The order of the levels of a Cornell potential with a Gaussian contact term for charmonium

In the continuum in three dimensions, H = −0.625∇² + V(r), in GeV and GeV⁻¹, for two quarks of mass 1.6, with V(r) = −0.5/r + 0.18r − 0.6e^(−r²). A level's label starts with its number of radial nodes plus one. In what order do the lowest levels come, and how short a proof does each step have?

Bounds are rounded outwards (lower ones down, upper ones up), and each staircase's heights away from the curve that it bounds, sometimes with an extra margin. Gaps between levels come from the printed numbers.

At a fixed energy ε, w = √r times the radial function obeys w″ = Qw in the variable ln r, with Q = (ℓ + ½)² + 1.6r²(V − ε). By Sturm's theorem its zeros count the sector's levels below ε, and raising Q can only remove zeros. So a staircase above Q can prove that one level is below ε, and a staircase below Q that the next is above. The table lists consecutive levels from a validated integration, with the running number of states, not counting spin. It then gives the uncertified kinetic energy, the gap to the next level, between the middles of their intervals and relative to the lower one's kinetic energy, a separating ε, and the fewest steps found for the two staircases, with at most 60 each and round radii.

level | E between | states | ⟨T⟩ | gap | ε | steps
1s | 0.2029 and 0.2030 | 1 | 0.475 | 110% | 0.5 | 5 + 3
1p | 0.7235 and 0.7236 | 4 | 0.395 | 35% | 0.79 | 12 + 18
2s | 0.8629 and 0.8630 | 5 | 0.468 | 34% | 0.98 | 14 + 9
1d | 1.0242 and 1.0243 | 10 | 0.436 | 35% | 1.07 | 14 + 9
2p | 1.1761 and 1.1762 | 13 | 0.513 | 18% | 1.24 | 21 + 14
1f | 1.2691 and 1.2692 | 20 | 0.497 | 8.3% | – | none found
3s | 1.3105 and 1.3106 | 21 | 0.570 | 19% | 1.37 | 39 + 19
2d | 1.4201 and 1.4202 | 26 | 0.556 | 12% | 1.47 | 23 + 22
1g | 1.4874 and 1.4875 | 35 | 0.558 | – | – | –

Two of these pairs of staircases are written out below. On a step of height ±k², let a be k times its length in ln r. Then y = w′/w becomes k(y + k tanh a)/(k + y tanh a) for +k², and k(y − k tan a)/(k + y tan a) for −k². A finite first step starts w at y = k, and the last step adds a zero if it's entered with y < −k. A wall is an infinitely high step, which starts w at zero or ends the count. Each row gives the radius where a step ends, its height (proved in interval arithmetic), a, the new y and the zeros so far. The proof itself uses unrounded a and y.

For 2s < 0.98, Q = 0.25 − 0.8r − 1.568r² + 0.288r³ − 0.96r²e^(−r²), and a staircase above Q must give at least two zeros:
r | height | a | y | zeros
0.24 | 0.26 | – | 0.5099 | 0
0.42 | −0.08 | 0.1583 | 0.3609 | 0
0.59 | −0.48 | 0.2355 | 0.1731 | 0
0.77 | −0.94 | 0.2582 | −0.07922 | 0
0.96 | −1.47 | 0.2674 | −0.4189 | 0
1.25 | −2.06 | 0.3789 | −1.120 | 0
2.55 | −2.95 | 1.225 | 7.278 | 1
3.2 | −7.21 | 0.6097 | 1.867 | 1
4.5 | −8.85 | 1.014 | −1.450 | 1
5.1 | −6.4 | 0.3166 | −2.807 | 1
5.7 | −1.91 | 0.1537 | −4.408 | 1
6.5 | 7.9 | 0.3691 | −7.656 | 1
8 | 40.96 | 1.329 | 52.98 | 2
∞ | wall | – | – | 2

For 1d > 0.98, Q = 6.25 − 0.8r − 1.568r² + 0.288r³ − 0.96r²e^(−r²), and a staircase below Q must give no zeros:
r | height | a | y | zeros
1.5 | 2.26 | – | 1.503 | 0
1.95 | 0.78 | 0.2317 | 1.228 | 0
2.35 | −0.58 | 0.1421 | 0.9095 | 0
2.7 | −1.68 | 0.1800 | 0.5975 | 0
3.1 | −2.72 | 0.2278 | 0.1984 | 0
5 | −3.64 | 0.9120 | −1.998 | 0
5.8 | −0.96 | 0.1454 | −3.053 | 0
6.8 | 5.05 | 0.3575 | −4.273 | 0
∞ | 18.86 | – | k ≈ 4.343 | 0

For 1d < 1.07, Q = 6.25 − 0.8r − 1.712r² + 0.288r³ − 0.96r²e^(−r²), and a staircase above Q must give at least one zero:
r | height | a | y | zeros
1.25 | 6.26 | – | 2.502 | 0
1.75 | 2.83 | 0.5660 | 1.909 | 0
2.15 | 1.02 | 0.2079 | 1.525 | 0
2.5 | −0.56 | 0.1129 | 1.170 | 0
2.85 | −1.96 | 0.1834 | 0.7881 | 0
3.2 | −3.27 | 0.2095 | 0.3695 | 0
3.6 | −4.4 | 0.2471 | −0.1528 | 0
4.7 | −5.38 | 0.6184 | −1.892 | 0
5.2 | −3.7 | 0.1945 | −2.816 | 0
5.7 | −0.59 | 0.07052 | −3.874 | 0
6.3 | 5.28 | 0.2300 | −5.419 | 0
7.1 | 17.35 | 0.4979 | −8.734 | 0
8.8 | 62.9 | 1.702 | 43.08 | 1
∞ | wall | – | – | 1

For 2p > 1.07, Q = 2.25 − 0.8r − 1.712r² + 0.288r³ − 0.96r²e^(−r²), and a staircase below Q must give at most one zero:
r | height | a | y | zeros
0.7 | 0.66 | – | 0.8124 | 0
1.1 | −0.67 | 0.3700 | 0.3574 | 0
1.45 | −1.88 | 0.3788 | −0.1706 | 0
1.85 | −3.38 | 0.4479 | −1.103 | 0
2.35 | −5.37 | 0.5544 | −3.598 | 0
5.5 | −9.98 | 2.686 | −1.317 | 1
6.4 | −6.03 | 0.3721 | −2.878 | 1
7.5 | 2.5 | 0.2508 | −4.504 | 1
∞ | 21.44 | – | k ≈ 4.630 | 1